Bounds from closed walks for the Hubbard model on a chain with four-rings and five sites per cell at n = 1

Spin-½ electrons move on an infinite one-dimensional lattice with sites A, B, C, D and E in each cell. Each cell's bonds, with the far end's cell offset in brackets, are of four types:
  α: A–C, A–D, with t = 1
  β: A–E, with t = 1
  γ: B–C, B–D, with t = 1
  δ: B–B(1), with t = 1.5
Coordination numbers are 3 for A, 4 for B, 2 for C and D, and 1 for E.

  H = −Σ_bonds t T_ij + Σ_sites U d_i,

with T_ij = Σ_σ (c†_iσ c_jσ + h.c.), n_i = n_i↑ + n_i↓ and d_i = n_i↑ n_i↓. Here U = 12. There is n = 1 electron per site, and e is the ground-state energy per site. What do closed walks prove about e and ⟨d⟩?

Bounds are rounded outwards (lower ones down, upper ones up). Gaps come from the printed bounds, as does the percentage after “at least”, which is rounded down.

The Langer–Mattis bound. The lattice is bipartite, so averaging over particle–hole conjugation makes every ⟨n_iσ⟩ = ½. Then b_iσ = (2n_i,−σ − 1)c_iσ has {b, b†} = 1 and ⟨{c, b†}⟩ = 0, so c and b obey Pauli's principle as two orbitals would. Since d = (c†b + b†c)/4 + n_σ/2, H is quadratic in them apart from U/4 per site, and a level ε of the hopping matrix gives the block [[ε, 1.5], [1.5, 0]] for each spin. Filling the negative levels gives
  e ≥ 3 − avg √(ε² + 9),
where avg is the mean over that matrix's spectrum. The Fermi sea in a staggered magnetic field ±Δ has ⟨d_i⟩ = ¼ − m_i², m_i being its staggered shift of ⟨n_i↑⟩. With |U|m² ≥ 2Δm − Δ²/|U|,
  e ≤ 3 + Δ²/12 − avg √(ε² + Δ²).

At wave number k the levels solve ε⁵ + (3 cos k)ε⁴ − 5ε³ − (9 cos k)ε² + 2ε = 0. Let w count the walks of j steps to each site, weighted by the product of their t. Then Σw², averaged over the start, is M_2j = avg ε^2j.
  From A, by j:
    1: 1 on C, D, E. Σw² = 3.
    2: 3 on A; 2 on B. Σw² = 13.
    3: 5 on C, D; 3 on B(−1), E, B(1). Σw² = 77.
    4: 19 on B; 13 on A; 4.5 on B(−2), B(2); 3 on C(−1), D(−1), C(1), D(1). Σw² = 606.5.
    5: 41.25 on B(−1), B(1); 32 on C, D; 13 on E; 6.75 on B(−3), B(3); 6 on A(−1), A(1); 4.5 on C(−2), D(−2), C(2), D(2). Σw² = 5864.25.
  From B, by j:
    1: 1.5 on B(−1), B(1); 1 on C, D. Σw² = 6.5.
    2: 6.5 on B; 2.25 on B(−2), B(2); 2 on A; 1.5 on C(−1), D(−1), C(1), D(1). Σw² = 65.375.
    3: 16.125 on B(−1), B(1); 8.5 on C, D; 3.375 on B(−3), B(3); 3 on A(−1), A(1); 2.25 on C(−2), D(−2), C(2), D(2); 2 on E. Σw² = 729.5625.
    4: 65.375 on B; 33.75 on B(−2), B(2); 19.125 on C(−1), D(−1), C(1), D(1); 19 on A; 5.0625 on B(−4), B(4); 4.5 on A(−2), A(2); 3.375 on C(−3), D(−3), C(3), D(3); 3 on E(−1), E(1). Σw² ≈ 8531.4.
  From C (and likewise D), by j:
    1: 1 on A, B. Σw² = 2.
    2: 2 on C, D; 1.5 on B(−1), B(1); 1 on E. Σw² = 13.5.
    3: 8.5 on B; 5 on A; 2.25 on B(−2), B(2); 1.5 on C(−1), D(−1), C(1), D(1). Σw² = 116.375.
    4: 19.125 on B(−1), B(1); 13.5 on C, D; 5 on E; 3.375 on B(−3), B(3); 3 on A(−1), A(1); 2.25 on C(−2), D(−2), C(2), D(2). Σw² = 1182.0625.
    5: 84.375 on B; 38.25 on B(−2), B(2); 32 on A; 22.125 on C(−1), D(−1), C(1), D(1); 5.0625 on B(−4), B(4); 4.5 on A(−2), A(2); 3.375 on C(−3), D(−3), C(3), D(3); 3 on E(−1), E(1). Σw² ≈ 13183.
  From E, by j:
    1: 1 on A. Σw² = 1.
    2: 1 on C, D, E. Σw² = 3.
    3: 3 on A; 2 on B. Σw² = 13.
    4: 5 on C, D; 3 on B(−1), E, B(1). Σw² = 77.
    5: 19 on B; 13 on A; 4.5 on B(−2), B(2); 3 on C(−1), D(−1), C(1), D(1). Σw² = 606.5.
    6: 41.25 on B(−1), B(1); 32 on C, D; 13 on E; 6.75 on B(−3), B(3); 6 on A(−1), A(1); 4.5 on C(−2), D(−2), C(2), D(2). Σw² = 5864.25.
Carried on to j = 6, this gives M_2 = (3 + 6.5 + 2 × 2 + 1)/5 = 2.9, M_4 = (13 + 65.375 + 2 × 13.5 + 3)/5 = 21.675, M_6 = (77 + 729.5625 + 2 × 116.375 + 13)/5 = 210.4625, M_8 ≈ 2315.8, M_10 ≈ 27075 and M_12 ≈ 326780. Numbers marked ≈ are rounded from exact fractions, which the later steps use.

In x = ε², the square root has negative even derivatives and positive odd ones. So Gauss's quadrature overestimates its mean, and Radau's, with an extra node at x = 0, underestimates it.
  One Gauss node, at M_2: e ≥ 3 − √(2.9 + 9) ≥ −0.4497.
  One Radau node, at M_4/M_2 = 867/116 with weight M_2²/M_4 = 1682/4335, and Δ = 5.8: 3 + 841/300 − (2653/4335) × 5.8 − (1682/4335)√(867/116 + 33.64) gives e ≤ −0.2341.
More nodes are zeros of the orthogonal polynomials P_(j+1) = εP_j − a_j P_(j−1), with a_j = 2.9, 2653/580, ≈3.6533, ≈4.2001, ≈2.0427, ≈4.3420. An equation with ≈ has rounded coefficients, and the nodes solve the exact one. Each sum is of weight × square root, and its bound is certified from unrounded values.
  Gauss, to M_6: 21224x² − 236168x + 224857 = 0 at 1.05146 and 10.07594; 0.79516 × 3.17040 + 0.20484 × 4.36760 ≈ 3.41563, so e ≥ −0.4157.
  Radau, to M_8, Δ = 5.8: x² − 15.327x + 41.987 ≈ 0 at 3.57150 and 11.75599; 0.45757 × 5.80000 + 0.42480 × 6.10012 + 0.11763 × 6.73765 ≈ 6.03779, so e ≤ −0.2344.
  Gauss, to M_10: x³ − 17.37x² + 64.717x − 21.641 ≈ 0 at 0.37045, 4.78115 and 12.21860; 0.58928 × 3.06112 + 0.31419 × 3.71230 + 0.09653 × 4.60637 ≈ 3.41488, so e ≥ −0.4149.
  Radau, to M_12, Δ = 5.8: x³ − 21.712x² + 131.27x − 203.95 ≈ 0 at 2.40319, 6.76592 and 12.54313; 0.40902 × 5.80000 + 0.35791 × 6.00360 + 0.15295 × 6.35657 + 0.08012 × 6.79582 ≈ 6.03778, so e ≤ −0.2344.
Walks of 16, 24 or 32 steps give −0.4149 ≤ e ≤ −0.2344, in <0.1 s. By Radau's rule the lower formula is at most −0.4148.

Anderson's bound instead spreads one cell of H − μN over equivalent terms of an operator h on the sites A0 B0 C0 D0 E0 B1, numbered from 1, and takes its lowest level over all particle numbers. Sites are named by position, so B1 is site B of cell 1. The best weights, at μ = 6, round to
  h = −2(T_13 + T_14)/2 − T_15 − 2(T_23 + T_24)/2 − 1.5 T_26 + 12 d_1 + 13.48 d_2 − 1.48 d_6 + 24(d_3 + d_4)/2 + 12 d_5 − 6 n_1 − 6.74 n_2 + 0.74 n_6 − 12(n_3 + n_4)/2 − 6 n_5.
With 0, 1, 2, … electrons the lowest levels are about 0.00, −8.41, −15.99, −22.16, −27.43, −32.113, −32.114, −32.113, −27.43, −22.16, −15.99, −8.41, 0.00. The proved minimum gives e ≥ [−32.1139 + 6 × 5]/5 ≥ −0.4228.
Below, U varies, and the best bounds' gap is relative to |upper bound|.
U | Langer–Mattis | cluster | upper bound | gap
3 | −0.8806 | −0.9751 | −0.7084 | 24%
6 | −0.6533 | −0.6949 | −0.4347 | 50%
12 | −0.4149 | −0.4228 | −0.2344 | 77%
24 | −0.2306 | −0.2292 | −0.1198 | 91%
48 | −0.1194 | −0.1175 | −0.0602 | 95%
The cluster is better at U = 24 and 48. At large U the two formulas tend to −5.8/|U| and −2.9/|U|.

At U = 12, a matrix-product state of bond dimension 100 improves the upper bound to −0.2866, so at least 28% of the gap between the two 32-step bounds lies on the upper side. Thus −0.4149 ≤ e ≤ −0.2866. The lower bound comes from walks of 32 steps, by a separate certificate that is not shown. Since e is concave in U with slope ⟨d⟩, the chord to U = 24 gives ⟨d⟩ ≥ (−0.2292 + 0.2866)/12 ≥ 0.004, and that to U = 6 gives ⟨d⟩ ≤ (−0.2866 + 0.6533)/6 ≤ 0.062. Uncertified, the lower formula's slope is 0.026, and the best trial state has 0.022.